The low levels of He₂H⁴⁺ as an uneven chain

Nuclei 1–3, of charges 2, 1, 2, are fixed on the z axis at 0, 1.2 and 3. An electron in ℝ³, at distances r₁, r₂, r₃ from them, has H = −½Δ − 2/r₁ − 1/r₂ − 2/r₃ in atomic units. Which levels lie below −1.125, and in what order?

Bounds are rounded outwards (lower ones down, upper ones up). Gaps come from the printed bounds.

The point group is C∞v, and no two sites are equivalent. Sectors with axial angular momentum 0, 1, 2 are σ, π, δ; π is 2-fold. The second level of σ is called 2σ. One s orbital on each of the 3 sites spans 3×σ, and the 9 p orbitals span 3×σ and 3×π.

The table gives the distances Rᵢⱼ and, from their unrounded values, the potential of the other charges Zⱼ and ⟨H⟩ (rounded up) in each nucleus's own 1s orbital.
site | to 1 | to 2 | to 3 | Σ Zⱼ/Rᵢⱼ | 1s energy
1 | 0 | 1.2 | 3 | 1.50 | −3.47
2 | 1.2 | 0 | 1.8 | 2.78 | −2.86
3 | 3 | 1.8 | 0 | 1.22 | −3.22

By Birman–Schwinger, the levels below −(1.5)²/2 are as many as the eigenvalues above 1.5 of Σ ZᵢPᵢₙ/n, where Zᵢ is site i's charge and Pᵢₙ projects on its shell n of Sturmians (hydrogen orbitals with exponent 1.5) in the inner product of −½Δ + 1.125. Past shell N, replacing 1/n by 0 can only lower that count, and by 1/(N+1) only raise it. The larger count is finite once 5/(N+1) < 1.5, from N = 3 on. Interval arithmetic gives these numbers of levels in each sector, and of states in all:
N | σ | π | others | states | time
2 | ≥3 | ≥0 | ≥0 | ≥3 | 6 ms
3 | 3–7 | 1–3 | 0–1 | 5–15 | 20 ms
4 | 4–7 | 1–2 | 0 | 6–11 | 20 ms
6 | 5 | 2 | 0 | 9 | 40 ms
Once angular momentum 3 has no level, the centrifugal term empties all higher ones. So exactly 9 states, not counting spin, lie below −1.125.

Moving the exponent from 1.5 until a count changes encloses each level E.
level | N=4 (0.2 s) | N=8 (0.3 s) | N=20 (3.0 s) | functions | last gap/(−E)
1σ | [−3.86, −3.27] | [−3.657, −3.561] | [−3.6224, −3.6129] | 630 | 0.3%
2σ | [−3.56, −2.78] | [−3.30, −3.16] | [−3.249, −3.235] | 630 | 0.4%
3σ | [−2.45, −1.71] | [−2.27, −2.15] | [−2.2229, −2.2129] | 630 | 0.5%
4σ | [−1.55, −1.29] | [−1.46, −1.42] | [−1.4452, −1.4414] | 630 | 0.3%
5σ | [−1.42, −0.98] | [−1.283, −1.238] | [−1.2656, −1.2618] | 630 | 0.3%
1π | [−1.80, −1.68] | [−1.7721, −1.7642] | [−1.77019, −1.76994] | 570 | 0.01%
2π | [−1.43, −1.11] | [−1.358, −1.338] | [−1.35282, −1.35221] | 570 | 0.05%
Of 10 pairs of levels in different sectors, these columns order 7, 10 and 10. N = 20 proves 1σ < 2σ < 3σ < 1π < 4σ < 2π < 5σ.

The first excitation, to 2σ, costs between 0.363 and 0.388.

With all lengths times 2, N = 20 gives 1σ in [−2.777, −2.735], 2σ in [−2.634, −2.585], 3σ in [−1.8088, −1.8021], 1π in [−1.2384, −1.2372], 4σ in [−1.226, −1.214], 2π in [−1.0967, −1.0947] and 5σ in [−1.059, −1.045]. So these levels have the same order at both sizes.